A Delsarte–Yudin test of the roots of D₆ as a ground state of 1/r² on S⁵

N = 60 classical particles lie on the unit sphere in ℝ⁶, and r is the chord between two. The energy E sums 1/r² over all 1770 pairs, and E₀ is its minimum. The candidate is the vectors in ℝ⁶ with 2 entries ±1 and any others 0, normalized.

Bounds are rounded outwards (lower ones down, upper ones up). Unlike other decimals, differences from a bound (also as percentages) use its printed value.

A vector that shares j nonzero positions with a given one, i of them with the opposite sign, can be chosen in C(2, j) C(j, i) C(4, 2 − j) 2^(2 − j) ways, and the inner product is (j − 2i)/2.

With t = x·y = 1 − r²/2, a pair has f(t) = 1/(2 − 2t). The zonal polynomials of S⁵ are P₁ = t, P₂ = (6t² − 1)/5, P₃ = (8t³ − 3t)/5, P₄ = (80t⁴ − 48t² + 3)/35, P₅ = (24t⁵ − 20t³ + 3t)/7, P₆ = (112t⁶ − 120t⁴ + 30t² − 1)/21, … Decimals are calculated from unrounded values, and then rounded.
t | partners n | f | P₂ | P₃ | P₄ | P₅
−1 | 1 | 1/4 | 1 | −1 | 1 | −1
−1/2 | 16 | 1/3 | 1/10 | 1/10 | −4/35 | 1/28
0 | 26 | 1/2 | −1/5 | 0 | 3/35 | 0
1/2 | 16 | 1 | 1/10 | −1/10 | −4/35 | −1/28
So E/N = ½ Σ n f = 415/24. The candidate's structure factors S_k = 1 + Σ n P_k are S₁ = 0, S₂ = 0, S₃ = 0, S₄ = 4/7, S₅ = 0, S₆ = 40/21, so it's a 3-design. Any configuration's S_k are sums of squares, and for h = Σ c_k P_k,
2E/N = 60c₀ − h(1) + Σ n (f − h) + Σ_(k≥1) c_k S_k.
A bound needs h ≤ f and c₁, c₂, … ≥ 0.

Interpolating f at its own −1, −1/2, −1/2, 0, 0, 1/2, 1/2 gives Newton coefficients 1/4, 1/6, 1/9, 1/9, 1/9, 2/9, 4/9, and h = 137/216 + (5/6) P₁ + (187/216) P₂ + (20/27) P₃ + (1/2) P₄ + (7/27) P₅ + (1/12) P₆. It proves E₀/N ≥ 17.069, and misses the candidate by (c₄S₄ + c₆S₆)/2 ≈ 0.22.

In an ideal 5-design, the 59 partners would have Σt = −1, Σt² = 9, Σt³ = −1, Σt⁴ = 11/4, Σt⁵ = −1. Gauss quadrature puts them at the roots of 88t³ + 40t² − 23t − 5, that is at −0.71, −0.1827, 0.4381, with weights 7.49, 29.4, 22.11. Let h touch f nearby. The divided differences of f at −3/4, −3/4, −1/5, −1/5, 2/5, 2/5 are
order 0: 2/7, 2/7, 5/12, 5/12, 5/6, 5/6
order 1: 8/49, 5/21, 25/72, 25/36, 25/18
order 2: 20/147, 25/126, 125/216, 125/108
order 3: 50/441, 125/378, 625/648
order 4: 250/1323, 625/1134
order 5: 1250/3969
Newton's products expand as
t + 3/4 = 3/4 + P₁
(t + 3/4)² = 35/48 + (3/2) P₁ + (5/6) P₂
(t + 3/4)²(t + 1/5) = 19/48 + (99/80) P₁ + (17/12) P₂ + (5/8) P₃
(t + 3/4)²(t + 1/5)² = 137/480 + (399/400) P₁ + (721/480) P₂ + (19/16) P₃ + (7/16) P₄
(t + 3/4)²(t + 1/5)²(t − 2/5) = 5/96 + (4191/16000) P₁ + (44/75) P₂ + (1531/1920) P₃ + (21/32) P₄ + (7/24) P₅
So h = 59305/95256 + (65929/84672) P₁ + (141475/190512) P₂ + (416375/762048) P₃ + (125/432) P₄ + (625/6804) P₅. The slack f − h = (1250/3969)(t + 3/4)²(t + 1/5)²(t − 2/5)²/(1 − t) is nonnegative on [−1, 1). Hence E₀/N ≥ (60c₀ − h(1))/2 = (60 × 59305/95256 − 43/14)/2, and
17.141 ≤ E₀/N ≤ 17.292.

These bounds differ by 0.151, which is 6.3% of the 2.38 saved over random positions. Of the slack, 4.1% comes from t = −1, 5.1% from t = −1/2, 9.8% from t = 0, 25.8% from t = 1/2 and 55.2% from S₄. The candidate is not a ground state: numerical descent reaches a verified E/N ≤ 17.183, which is below the candidate's E/N by 0.109, or 72% of the gap. So 17.141 ≤ E₀/N ≤ 17.183.

Lower degrees give 14.5 (degree 1, contacts at −0.017), 15.7 (degree 2, contacts at −1, 0.138), 16.84 (degree 3, contacts at −0.439, 0.344) and 17.06 (degree 4, contacts at −1, −0.31, 0.404).